A donor with three different masses

The masses along x, y and z are 1, 1.25 and 4. In effective atomic units H = ½p_x² + 0.4p_y² + 0.125p_z² − 1/r. Enclose E, the lowest level with odd parity under x → −x, odd parity under y → −y and odd parity under z → −z, in the 3D continuum.

Bounds are rounded outwards (lower ones down, upper ones up). Gaps and percentages come from the printed numbers.

Lowering every inverse mass to 0.25 leaves a Coulomb level with n = 4, so E ≥ −1/(2·0.25·4²) ≥ −0.12500. The kinetic energy contains 0.125(p_x² + p_y² + p_z²), 0.275(p_x² + p_y²) and 0.1p_x². Each can take part of the charge, as a Coulomb problem in 3, 2 and 1 dimensions with n ≥ 4, 5/2 and 1. Shares in the ratio 4 : 3.4375 : 0.2 give E ≥ −1/15.275 ≥ −0.06547. From above, the trial function r³ e^(−λr) with nℓ, abs(m) = 4f, 2 has ⟨H⟩ = (41/120)λ² − 0.25λ, and λ = 0.37 gives E ≤ −0.04572.

To prove E ≥ ε, show that H − ε has no negative eigenvalue. For a share t of the kinetic energy, write H − ε = [t(p² + λ²)/2 − 1/r] + W. The bracket is diagonal in the Sturmians, which are Coulomb functions with the common exponent λ and ⟨1/r⟩ = 1. Its entries are tλn − 1, with n = radial nodes + ℓ + 1, so only the first few are negative. W is a sum of squares ‖Xψ‖². Projecting each Xψ on a few Sturmians can only lower it, and leaves a finite matrix (Bazley–Fox).

Take t = 0.25, λ = 0.68 and ε = −0.05781, so that W = 0.375p_x² + 0.275p_y² + 0.00001. Drop the last term, which is positive. Let c₁ to c₅ be ψ's coefficients on (nℓ, abs(m)) = (4f, 2), (5f, 2), (6f, 2), (6h, 4), (6h, 2). The bracket is nonnegative on all others, and on these it gives
  −0.32c₁² − 0.15c₂² + 0.02c₃² + 0.02c₄² + 0.02c₅².
Projected on n ≤ 5, the term in p_x² adds
  0.3206(c₁ + (5√2/44)c₂ − (1/11)c₃ − (7√15/44)c₄ + (7√5/44)c₅)²
  + 0.1739(c₂ + (√2/3)c₃ + (√30/30)c₄ − (√10/30)c₅)²
  + 0.1275(c₃)²
  + 0.1275(c₄)²
  + 0.1275(c₅)².
The term in p_y² adds
  0.2351(c₁ + (5√2/44)c₂ − (1/11)c₃ + (7√15/44)c₄ + (7√5/44)c₅)²
  + 0.1275(c₂ + (√2/3)c₃ − (√30/30)c₄ − (√10/30)c₅)²
  + 0.09350(c₃)²
  + 0.09350(c₄)²
  + 0.09350(c₅)².
The sum has the diagonal 0.236, 0.166, 0.313, 0.462, 0.315. Eliminating c₅ down to c₁ gives the pivots 0.315, 0.461, 0.309, 0.108, 0.0086. With no negative pivots, E ≥ −0.05781.

Now every square is projected on n ≤ N + 1 and ℓ ≤ max ℓ + 1. The upper bound is Rayleigh–Ritz's on n ≤ N, with its own λ, and both are checked in interval arithmetic.
N | max ℓ | functions | λ | t | lower | upper | gap/binding | seconds, given λ
4 | 3 | 1 | 0.65 | 0.25 | −0.0580 | −0.0456 | 0.25 | 0.07
5 | 4 | 2 | 0.55 | 0.24 | −0.0543 | −0.0457 | 0.17 | 0.06
6 | 5 | 5 | 0.6 | 0.25 | −0.05050 | −0.04910 | 0.028 | 0.08
8 | 7 | 14 | 0.6 | 0.25 | −0.049749 | −0.049618 | 0.0026 | 0.09
10 | 9 | 30 | 0.6 | 0.25 | −0.0496991 | −0.0496847 | 2.9e-4 | 0.09
13 | 12 | 70 | 0.6 | 0.24 | −0.04969439 | −0.04969306 | 2.7e-5 | 0.1
17 | 13 | 154 | 0.8 | 0.15 | −0.049693903 | −0.049693809 | 1.9e-6 | 0.2
23 | 15 | 336 | 0.8 | 0.15 | −0.0496938684 | −0.0496938620 | 1.3e-7 | 0.4
λ and t are only roughly tuned in each row, so a row can do worse than an earlier bound. The binding energy obeys 0.0496938620 ≤ −E ≤ 0.0496938684, and relative gaps use its lower end. The earlier lower bounds fall short of the best upper one by 152% (heaviest mass), 32% (split charge) and 16% (the worked projection).

At N = 13 and ε = −0.04969439, W = 0.38p_x² + 0.28p_y² + 0.005p_z² + 0.00649439. Without the term in p_x², the bound is −0.081; without p_y², the bound is −0.073; without p_z², the bound is −0.05016.

Keeping only the lowest angular momenta, at N = 13 and the same λ, with t searched afresh:
max ℓ | its weight in ψ at N = 23 (uncertified) | lower | upper
3 | 0.8752 | −0.062 | −0.0457
5 | 0.1134 | −0.05024 | −0.04913
7 | 0.0105 | −0.049735 | −0.049630
9 | 8.6e-4 | −0.0496973 | −0.0496875

The best Ritz function's moments (uncertified), with the first trial's in brackets, are ⟨1/r⟩ ≈ 0.0994 (0.0925), ⟨x²⟩ ≈ 63.0 (54.8), ⟨y²⟩ ≈ 54.8 (54.8), ⟨z²⟩ ≈ 27.1 (54.8), ⟨p_x²⟩ ≈ 0.0402 (0.0456), ⟨p_y²⟩ ≈ 0.0459 (0.0456) and ⟨p_z²⟩ ≈ 0.0899 (0.0456).

Other levels, bounded the same way:
sector | level | lower | upper | level − E ≥ | ≤
even in x, even in y, even in z | 1 | −0.812996 | −0.812908 | −0.763303 | −0.763214
even in x, even in y, odd in z | 1 | −0.279484 | −0.279479 | −0.229791 | −0.229785
even in x, odd in y, even in z | 1 | −0.180998 | −0.180996 | −0.131305 | −0.131302

Varying the mass along z:
mass along z | binding at least | at most
1.2 | 0.035701 | 0.035702
2.8 | 0.045619 | 0.045622
4 | 0.049693 | 0.049694
5.6 | 0.053403 | 0.053405